The spin of six strongly repelling electrons on a seven-site cluster with 14 bonds

The seven sites have one orbital each, and the 14 bonds are 1–2–…–7, 1–7, 2–6, 2–7, 3–5, 3–6, 4–6, 4–7 and 5–7. The Hamiltonian is H = −t Σ hᵢⱼ + U Σ nᵢ↑nᵢ↓, where hᵢⱼ = Σσ (c†ᵢσ cⱼσ + h.c.) hops along a bond. Here t = 1, so energies are in units of t.

This finite Hubbard model holds six electrons, and E(S) is its lowest energy with total spin S. Which spin does the ground state have at large U, and from which U on can that be proved?

Each U that suffices for the proof is rounded up, as are bounds marked ≤. Ratios come from the printed numbers.

The one-electron levels are −4.20105, −1.20008, −0.14705, 0.77967, 1, 1.58371 and 2.18481. The fully polarized state fills the lowest six, for an energy of −2.1848 at any U. There is one hole, and the product of the matrix elements −t is negative around the loop through sites 1, 2 and 7, so Nagaoka's sign condition fails. Let T be the hopping, P project on states with no doubly occupied site, and Q = 1 − P. At U = ∞ only PTP is left.

S | multiplets in P | in Q | lowest of T | lowest of PTP
0 | 35 | 455 | −11.0964 | −3.0669
1 | 63 | 525 | −10.1696 | −3.0049
2 | 35 | 105 | −7.9696 | −2.8640
3 | 7 | 0 | −2.1848 | −2.1848

The singlet wins at U = ∞, and since that state feels no repulsion, its energy E* ≈ −3.0669 is an upper bound at every U. For another spin, let γ be the height of PTP above E*, and κ the depth of T below E*, so that Q(H − E*)Q ≥ U − κ. With B = QTP, the Schur complement shows that this spin lies above E* once U > κ + ‖B(PTP − E*)⁻¹B†‖, and more crudely once U > κ + ‖B‖²/γ. For S = 1 the crude value is about 7.1027 + 25.05/0.0620. Keeping all of QHQ gives the exact U at which the spin passes E*. Each value is rounded up and verified (0.2 s in all), and covers every larger U. S = 3 has no states in Q, and stays above E*.

S | κ | γ | ‖B‖² | U that suffices: crude | with the resolvent | with all of QHQ
1 | 7.1027 | 0.0620 | 25.05 | 412 | 355 | 347
2 | 4.9027 | 0.2029 | 17.76 | 92.5 | 89.3 | 83.3

So the ground state is a singlet for every U ≥ 347. The crude test asks for 1.19 times that, and the resolvent for 1.02 times. The singlet's own energy is lower at finite U, and an upper bound found at one U holds for all smaller U. Using it in place of E* extends the proof a step at a time.

from U | E(0) ≤ | first other spin to reach it | proved down to U
347 | −3.1426 | 1 | 156
156 | −3.2348 | 1 | 93
93 | −3.3473 | 1 | 62.2
62.2 | −3.4836 | 1 | 44.3
44.3 | −3.6473 | 1 | 33.1
33.1 | −3.8356 | 1 | 25.6
25.6 | −4.0477 | 1 | 20.3
20.3 | −4.2834 | 1 | 16.4

Together these prove S = 0 for all U ≥ 16.4, where we stop. Uncertified values of E(S) − E*, for the spins that depend on U, are:

U | S = 0 | S = 1 | S = 2
10 | −2.245 | −1.916 | −1.326
20 | −1.233 | −0.992 | −0.613
50 | −0.516 | −0.363 | −0.133
100 | −0.261 | −0.152 | 0.034
200 | −0.131 | −0.045 | 0.118
500 | −0.053 | 0.019 | 0.169
1000 | −0.026 | 0.041 | 0.186

Other electron numbers N < 7 go the same way.

N | E* | other S | κ | γ | ‖B‖² | U with the resolvent | with all of QHQ
2 | −6.8945 (S = 0) | 1 | −1.4934 | 1.4934 | 0.00 | 0 | 0
3 | −7.2908 (S = 1/2) | 3/2 | −1.7426 | 1.7426 | 0.00 | 0 | 0
4 | −6.5529 (S = 0) | 1 | 3.1963 | 0.0969 | 19.99 | 191 | 184
4 | the same | 2 | −1.7844 | 1.7844 | 0.00 | 0 | 0
5 | −5.1421 (S = 1/2) | 3/2 | 3.8275 | 0.1775 | 19.41 | 106 | 98.9
5 | the same | 5/2 | −1.3736 | 1.3736 | 0.00 | 0 | 0